7 repelling beads joined by 9 springs

Classical beads a to g move in three dimensions. Each of the springs ab, af, bc, bf, cd, ce, de, dg, ef has the energy r²/2, and each of the 21 pairs of beads adds 1/r², r being their distance. Springs can cross. Enclose the lowest energy E₀.

Bounds are rounded outwards (lower ones down, upper ones up), the best c down, and energies in other dimensions up. Gaps come from the printed bounds.

For any w > 0, 1/r² ≥ m(w) − wr²/2 with m = √(2w), and equality at w = 2/r⁴. Giving each pair a weight w leaves Σ m(w) plus a quadratic form in the positions, with the matrix Ω = L − L(w), where L is the springs' graph Laplacian and L(w) that of the weights. So Ω ⪰ 0 proves E₀ ≥ Σ m(w).

Equal weights. The degrees are 2, 3, 3, 3, 3, 3, 1, and det(λ − L) = λ(λ − 3)(λ − 5)(λ² − 4λ + 2)(λ² − 6λ + 7). Its lowest nonzero root, 0.5858, must cover the eigenvalue 7w of L(w), so w = 0.08368 (rounded down) and E₀ ≥ 8.59.

Paths. There are 9, 8, 3, 1 pairs at graph distances D = 1, 2, 3, 4. Try w = c/D⁴. By Cauchy–Schwarz a pair's r² is at most D times the sum of r² along a shortest path, so it loads each spring there by c/D³, shared equally among such paths. The loads, divided by c, are
bc ef: 1 + 3/8 + (3/2)/27 + (1/2)/64 = 1.4384
dg: 1 + 2/8 + 2/27 + 1/64 = 1.3397
cd de: 1 + 2/8 + (3/2)/27 + (1/2)/64 = 1.3134
ab af: 1 + 1/8 + (1/2)/27 + (1/2)/64 = 1.1513
bf ce: 1 + 1/8 = 1.125
Loads up to 1 keep Ω ⪰ 0, so c ≈ 0.6952. The unrounded c gives m ≈ 1.1792, 0.2948, 0.1310, 0.0737 and E₀ ≥ 13.43. Testing Ω directly allows c = 0.7563, for 14.01.

Free weights. E is convex in the Gram matrix of the beads, so its minimum in 6 dimensions is easy to find, and its unrounded distances give the best w, here rounded down.
pairs | D | r | w | m
ab af | 1 | 1.237 | 0.855 | 1.30767
bc ef | 1 | 1.354 | 0.594 | 1.08995
bf | 1 | 1.232 | 0.867 | 1.31681
cd de | 1 | 1.287 | 0.729 | 1.20748
ce | 1 | 1.220 | 0.901 | 1.34239
dg | 1 | 1.284 | 0.736 | 1.21326
ac ae | 2 | 2.502 | 0.051 | 0.31937
bd df | 2 | 2.562 | 0.0463 | 0.30430
be cf | 2 | 1.827 | 0.179 | 0.59833
cg eg | 2 | 2.493 | 0.0517 | 0.32156
ad | 3 | 3.559 | 0.0124 | 0.15748
bg fg | 3 | 3.821 | 0.00938 | 0.13697
ag | 4 | 4.843 | 0.00363 | 0.08521
Ω has the diagonal 0.172, 0.449, 0.494, 0.701, 0.494, 0.449, 0.138, and exact elimination finds only the positive pivots 0.172, 0.327, 0.08, 0.103, 0.07, 0.0007. So E₀ ≥ 14.6864. Weights of 14 digits (<0.01 s) give 14.693760, and with the best of 150 descents in 3D,
14.693760 ≤ E₀ ≤ 14.693761.

Relative to the upper bound, the gap is 42% with equal weights, 8.6% with paths, 4.7% with the best c and under 0.0001% with free weights. The relaxed optimum spans 2 dimensions (numerically), with Σx² = 16.3, 1.50 along its principal axes. In a ground state the form ½ Σ Ω_ij x_i·x_j of the 14-digit weights can't exceed their gap, 1×10⁻⁶. Past its lowest 3, the eigenvalues of that Ω exceed 0.12, so the squared distances from a plane sum to at most 2×10⁻⁵. In 1D the best found is 17.900.